The best order of 8 unequal screened charges in a linear harmonic trap

8 classical particles move on the x axis: 5 of kind A (charge q = 3, trap energy 0.5x²) and 3 of kind B (charge q = 4, trap energy 0.5x²). A pair at distance r adds qq′ exp(−r)/r. Find the order in the ground state, and enclose its energy E₀.

Bounds, including the cost of other orders, are rounded outwards (lower ones down, upper ones up), and the closest rival's energy down and its slack up. Percentages come from the printed bounds.

Clusters first. Write each trap energy as kx²/2. The k total 8, so Lagrange's identity bounds the trap energy below by Σ_pairs kk′r²/16, and each pair can be minimized alone.
pair | number | energy | best r | minimum
AA | 10 | (1/16)r² + 9 exp(−r)/r | 2.649 | 0.6789
AB | 15 | (1/16)r² + 12 exp(−r)/r | 2.806 | 0.7506
BB | 3 | (1/16)r² + 16 exp(−r)/r | 2.967 | 0.8277
So E₀ ≥ 20.53. The sum of a triple's three such pair energies has the minimum (certified as below) AAA 2.735 (×10), AAB 2.897 (×30), BAB 3.062 (×15), BBB 3.397 (×1). Each pair lies in 6 triples, and dividing the total by 6 gives E₀ ≥ 27.26. The 70 clusters of 4, divided by 15, give 32.99. The 56 clusters of 5, divided by 20, give 38.01.

In a fixed order each pair energy is convex in x′ − x, so it lies above its tangent at trial positions, a constant force qq′ e⁻ʳ(1 + r)/r². The particles then decouple. With G the net force on one from the others, minimizing kx²/2 − Gx gives E ≥ E_trial − Σ (kx − G)²/(2k) for that whole order. Take BAAAAABB at −4.11, −2.68, −1.57, −0.54, 0.46, 1.49, 2.71, 4.24. For each later particle, a row gives the distance, the pair energy and the force on that particle.
B₁ | 1.43, 2.0082, 3.413 | 2.54, 0.3726, 0.519 | 3.57, 0.0946, 0.121 | 4.57, 0.0272, 0.033 | 5.6, 0.0079, 0.009 | 6.82, 0.0026, 0.003 | 8.35, 0.0005, 0.001
A₂ | 1.11, 2.6721, 5.079 | 2.14, 0.4948, 0.726 | 3.14, 0.1241, 0.164 | 4.17, 0.0334, 0.041 | 5.39, 0.0102, 0.012 | 6.92, 0.0017, 0.002
A₃ | 1.03, 3.1195, 6.148 | 2.03, 0.5823, 0.869 | 3.06, 0.1379, 0.183 | 4.28, 0.0388, 0.048 | 5.81, 0.0062, 0.007
A₄ | 1, 3.3109, 6.622 | 2.03, 0.5823, 0.869 | 3.25, 0.1432, 0.187 | 4.78, 0.0211, 0.025
A₅ | 1.03, 3.1195, 6.148 | 2.25, 0.5621, 0.812 | 3.78, 0.0725, 0.092
A₆ | 1.22, 2.9039, 5.284 | 2.75, 0.279, 0.38
B₇ | 1.53, 2.2644, 3.744
particle | G | kx | slack
B₁ | −4.099 | −4.11 | 6.1×10⁻⁵
A₂ | −2.611 | −2.68 | 0.0024
A₃ | −1.657 | −1.57 | 0.0038
A₄ | −0.708 | −0.54 | 0.014
A₅ | 0.636 | 0.46 | 0.015
A₆ | 1.586 | 1.49 | 0.0046
B₇ | 2.602 | 2.71 | 0.0058
B₈ | 4.251 | 4.24 | 6.1×10⁻⁵
The rows' pair energies sum to 2.5136 + 3.3363 + 3.8847 + 4.0575 + 3.7541 + 3.1829 + 2.2644, and the trap adds 27.2922. The minimum for BAAAAABB is therefore in [50.239, 50.286].

trial for BAAAAABB | lower | upper | gap/E₀
equal spacing 1.2 from −4.2, matched to the equilibrium | 19 | 53 | 68%
equilibrium rounded to 0.1 | 48.5 | 50.4 | 3.8%
equilibrium rounded to 0.01 | 50.239 | 50.286 | 0.093%
equilibrium rounded to 0.001 | 50.28384 | 50.28407 | 0.00046%
Measured from the final upper bound, the cluster bounds leave 59%, 46%, 34% and 24%.

The closest rival, BAAAABAB, taken at −4.12, −2.7, −1.59, −0.57, 0.44, 1.57, 2.77, 4.2, has the unbalanced forces −0.0601, 0.1416, −0.2256, 0.1566, −0.0123, 0.0089, 0.0432, −0.0524, so it can't go below its energy less its slack, 50.766 − 0.052 = 50.714. Certifying all 28 orders (up to reflection) at their equilibria, in interval arithmetic, took 0.07 s. The table has the lowest 14 and the highest two.
rank | order | spacings | E, at least
1 | BAAAAABB | 1.43, 1.10, 1.03, 1.01, 1.03, 1.21, 1.53 | 50.28406
2 | BAAAABAB | 1.43, 1.10, 1.03, 1.01, 1.13, 1.20, 1.42 | 50.765
3 | BAAABAAB | 1.43, 1.10, 1.03, 1.11, 1.12, 1.10, 1.42 | 50.992
4 | ABAAAABB | 1.39, 1.21, 1.03, 1.01, 1.03, 1.21, 1.53 | 51.180
5 | ABAAABAB | 1.39, 1.21, 1.03, 1.01, 1.13, 1.20, 1.42 | 51.66
6 | AABAAABB | 1.29, 1.20, 1.13, 1.01, 1.03, 1.21, 1.53 | 51.68
7 | ABBAAAAB | 1.38, 1.31, 1.13, 1.01, 1.03, 1.10, 1.43 | 51.69
8 | AAAAABBB | 1.29, 1.10, 1.03, 1.01, 1.13, 1.31, 1.52 | 51.74
9 | ABAABAAB | 1.39, 1.21, 1.03, 1.10, 1.12, 1.10, 1.42 | 51.89
10 | ABABAAAB | 1.39, 1.21, 1.12, 1.10, 1.03, 1.10, 1.42 | 51.90
11 | AAABAABB | 1.29, 1.10, 1.12, 1.10, 1.03, 1.21, 1.53 | 51.92
12 | AAAABABB | 1.29, 1.10, 1.03, 1.10, 1.12, 1.21, 1.52 | 51.94
13 | AABAABAB | 1.29, 1.20, 1.13, 1.01, 1.13, 1.20, 1.42 | 52.17
14 | AABABAAB | 1.28, 1.19, 1.13, 1.10, 1.12, 1.10, 1.42 | 52.41
27 | AABABBAA | 1.28, 1.19, 1.12, 1.10, 1.22, 1.19, 1.28 | 53.87
28 | AAABBBAA | 1.28, 1.09, 1.12, 1.20, 1.22, 1.19, 1.28 | 54.15
The first equilibrium's energy is at most 50.28407. So 50.28406 ≤ E₀ ≤ 50.28407, and the ground state is BAAAAABB. Any inequivalent order costs at least 0.48 more, about 0.95% of E₀.